Onsager's bound for 12 ions in a round harmonic trap

12 classical point ions move in three dimensions: 10 of kind A (charge q = 3, stiffness s = 1) and 2 of kind B (charge q = 1, stiffness s = 3). A pair at distance r has the energy qq′/r, and the trap gives each particle qsρ²/2, where ρ is its distance from the centre. Enclose the lowest energy E₀.

Bounds are rounded outwards (lower ones down, upper ones up). Percentage gaps come from the printed bounds.

Onsager's idea is to smear each charge over a ball of radius a. By Newton's theorem that can only lower the repulsions, and it adds the self-energy 3q²/(5a). The result is a charged fluid, whose energy is convex in its density, so it can't lie below the fluid's equilibrium.

The fluid. A layer that encloses the charge y balances at ρ³ = y/s, and adds (3/2)(sy²)^(1/3) per unit charge, whose integral is 0.9(sy⁵)^(1/3). Stiffer kinds lie inside, with empty gaps between them.
kind | y | ρ | energy
B | 0 to 2 | 0 to 0.874 | 4.12
A | 2 to 32 | 1.26 to 3.175 | 287.43
The total is 291.55.

Smearing also raises a particle's trap energy by (3/10)qsa². The two costs are least at a³ = q/s, when the ball has the fluid's density, and then total 0.9q²/a. The table uses the unrounded a.
kind | a | cost each | cost in all
A | 1.4422 | 5.61623 | 56.16
B | 0.6934 | 1.29802 | 2.60
Subtracting 58.76 gives E₀ ≥ 232.79.

The best of 300 numerical descents gives 232.79 ≤ E₀ ≤ 235.15. Its particles lie at these ρ:
kind | fluid | crystal | 2a | median distance to the nearest particle of any kind
A | 1.26–3.17 | 10 at 2.26–2.29 | 2.88 | 2.15
B | 0.00–0.87 | 2 at 0.44 | 1.39 | 0.88

Overlapping balls account for 4.8% of the gap (uncertified, from unrounded values): 16 AA pairs within 2.88, the closest at 2.43 (2.9%); 4 AB pairs within 2.14, the closest at 1.94 (0.1%) and 1 BB pair within 1.39, the closest at 0.88 (1.8%). The rest is the smeared crystal's energy above the fluid's. Relative to the correlation energy, 56.40, by which the crystal undercuts the 291.55 of the fluid, the gap is 4.2%. Other shapes, each at its best size, do no better:
smearing | lower bound | gap
hollow spheres | 229.85 | 9.4%
Gaussian clouds | 230.79 | 7.7%
balls of one radius, 1.367 | 230.98 | 7.4%

By the virial theorem the trap holds a third of E₀, so in any ground state its energy is between 77.59 and 78.39.